Three lower bounds compared for a linear rotor in an axial field

(a) A linear rotor has H = L² + V with V = (1/2) cos θ − (1/4) cos²θ, in units of its rotational constant. E₀ is its lowest energy. Bound E₀ by a solvable potential, by a factorization and by Temple's inequality.
(b) As in (a), with V = cos θ − (1/4) cos²θ.

Bounds are rounded outwards (lower ones down, upper ones up), and energy variances are rounded up. Gaps, percentages and ratios of misses come from the rounded numbers as printed.

(a) The ground state has no node, so work among functions of θ alone. Here ∇²ψ = ψ″ + ψ′ cot θ, with weight sin θ. With c = cos θ ∈ [−1, 1], V = c/2 − c²/4.

Without V, level n is n(n + 1). Since
  V + 3/4 = −c²/4 + c/2 + 3/4 = (c + 1)(3/4 − c/4) ≥ 0
min–max gives E₀ ≥ −3/4.

For real W(θ), integrating ‖ψ′ + Wψ‖² by parts gives H = A†A + U, with A = d/dθ + W and U = V + div W − W², where div W = W′ + W cot θ. As A†A ≥ 0, E₀ ≥ inf U, and a number lies under U if the difference can be written with no negative term. With W = a sin θ, U = (a² − 1/4)c² + (2a + 1/2)c − a², and inf U is largest near a = −0.250. For W = −(1/4) sin θ,
  div W = −c/2 and W² = 1/16 − c²/16
  U = −3c²/16 − 1/16
  U + 1/4 = 3/16 − 3c²/16 = (3/16)(1 − c²) ≥ 0
so E₀ ≥ −1/4 = −0.25.

Let E₁ be the next level in this sector. Without V, level n is n(n + 1). Since
  V + 3/4 = −c²/4 + c/2 + 3/4 = (c + 1)(3/4 − c/4) ≥ 0
min–max gives E₁ ≥ 2 − 3/4 = 5/4. If E₁ ≥ ρ, then (H − E₀)(H − ρ) ≥ 0, so a state of mean energy η < ρ and variance σ² gives Temple's bounds η − σ²/(ρ − η) ≤ E₀ ≤ η.

For ψ = 1 − 4c/15 + c²/15, Hψ = −c⁴/60 + c³/10 + c²/60 − c/30 − 2/15. Averaging over the normalized measure, ⟨cⁿ⁺²⟩/⟨cⁿ⟩ = (n + 1)/(n + 3) and odd moments vanish, so ⟨c²⟩ = 1/3, ⟨c⁴⟩ = 1/5, ⟨c⁶⟩ = 1/7 and ⟨c⁸⟩ = 1/9. Then
  ‖ψ‖² = ⟨c⁴/225 − 8c³/225 + 46c²/225 − 8c/15 + 1⟩ = 1/1125 + 46/675 + 1 = 3608/3375
  (ψ, Hψ) = ⟨−c⁶/900 + c⁵/90 − 19c⁴/450 + 7c³/75 + c²/60 + c/450 − 2/15⟩ = −1/6300 − 19/2250 + 1/180 − 2/15 = −358/2625
  ‖Hψ‖² = ⟨c⁸/3600 − c⁷/300 + 17c⁶/1800 + c⁵/225 − 7c⁴/3600 − c³/36 − c²/300 + 2c/225 + 4/225⟩ = 1/32400 + 17/12600 − 7/18000 − 1/900 + 4/225 = 2503/141750
so η = (−358/2625)/(3608/3375) = −1611/12628 and σ² = (2503/141750)/(3608/3375) − (1611/12628)² < 0.000243. Thus E₀ ≥ −1611/12628 − 0.000243/(5/4 + 1611/12628) > −0.127751.

So −0.127751 ≤ E₀ ≤ −0.127573, a gap of 0.029% of the zero-point energy (0.622). Numerically (uncertified) E₀ ≈ −0.1276017. On the same scale the lower bounds −0.750000, −0.250000 and −0.127751 miss it by 100%, 20% and 0.024%, and the upper by 0.0046%. Here Temple's inequality comes 0.1223983/0.0001493 ≈ 820 times closer than the factorization.

(b) With c = cos θ ∈ [−1, 1], V = c − c²/4.

Without V, level n is n(n + 1). Since
  V + 5/4 = −c²/4 + c + 5/4 = (c + 1)(5/4 − c/4) ≥ 0
min–max gives E₀ ≥ −5/4.

With W = a sin θ, U = (a² − 1/4)c² + (2a + 1)c − a², and inf U is largest near a = −0.500. For W = −(1/2) sin θ,
  div W = −c and W² = 1/4 − c²/4
  U = −1/4
so E₀ ≥ −1/4 = −0.25.

Without V, level n is n(n + 1). Since
  V + 5/4 = −c²/4 + c + 5/4 = (c + 1)(5/4 − c/4) ≥ 0
min–max gives E₁ ≥ 2 − 5/4 = 3/4.

For ψ = 1 − c/2 + c²/8, Hψ = −c⁴/32 + c³/4 − 1/4. Averaging over the normalized measure, ⟨cⁿ⁺²⟩/⟨cⁿ⟩ = (n + 1)/(n + 3) and odd moments vanish, so ⟨c²⟩ = 1/3, ⟨c⁴⟩ = 1/5, ⟨c⁶⟩ = 1/7 and ⟨c⁸⟩ = 1/9. Then
  ‖ψ‖² = ⟨c⁴/64 − c³/8 + c²/2 − c + 1⟩ = 1/320 + 1/6 + 1 = 1123/960
  (ψ, Hψ) = ⟨−c⁶/256 + 3c⁵/64 − 5c⁴/32 + c³/4 − c²/32 + c/8 − 1/4⟩ = −1/1792 − 1/32 − 1/96 − 1/4 = −1571/5376
  ‖Hψ‖² = ⟨c⁸/1024 − c⁷/64 + c⁶/16 + c⁴/64 − c³/8 + 1/16⟩ = 1/9216 + 1/112 + 1/320 + 1/16 = 24083/322560
so η = (−1571/5376)/(1123/960) = −7855/31444 and σ² = (24083/322560)/(1123/960) − (7855/31444)² < 0.00143. Thus E₀ ≥ −7855/31444 − 0.00143/(3/4 + 7855/31444) > −0.251240.

So −0.250000 ≤ E₀ ≤ −0.249809, a gap of 0.019% of the zero-point energy (1.00). Numerically (uncertified) E₀ ≈ −0.2500000. On the same scale the lower bounds −1.250000, −0.250000 and −0.251240 miss it by 100%, under 0.0001% and 0.12%, and the upper by 0.019%.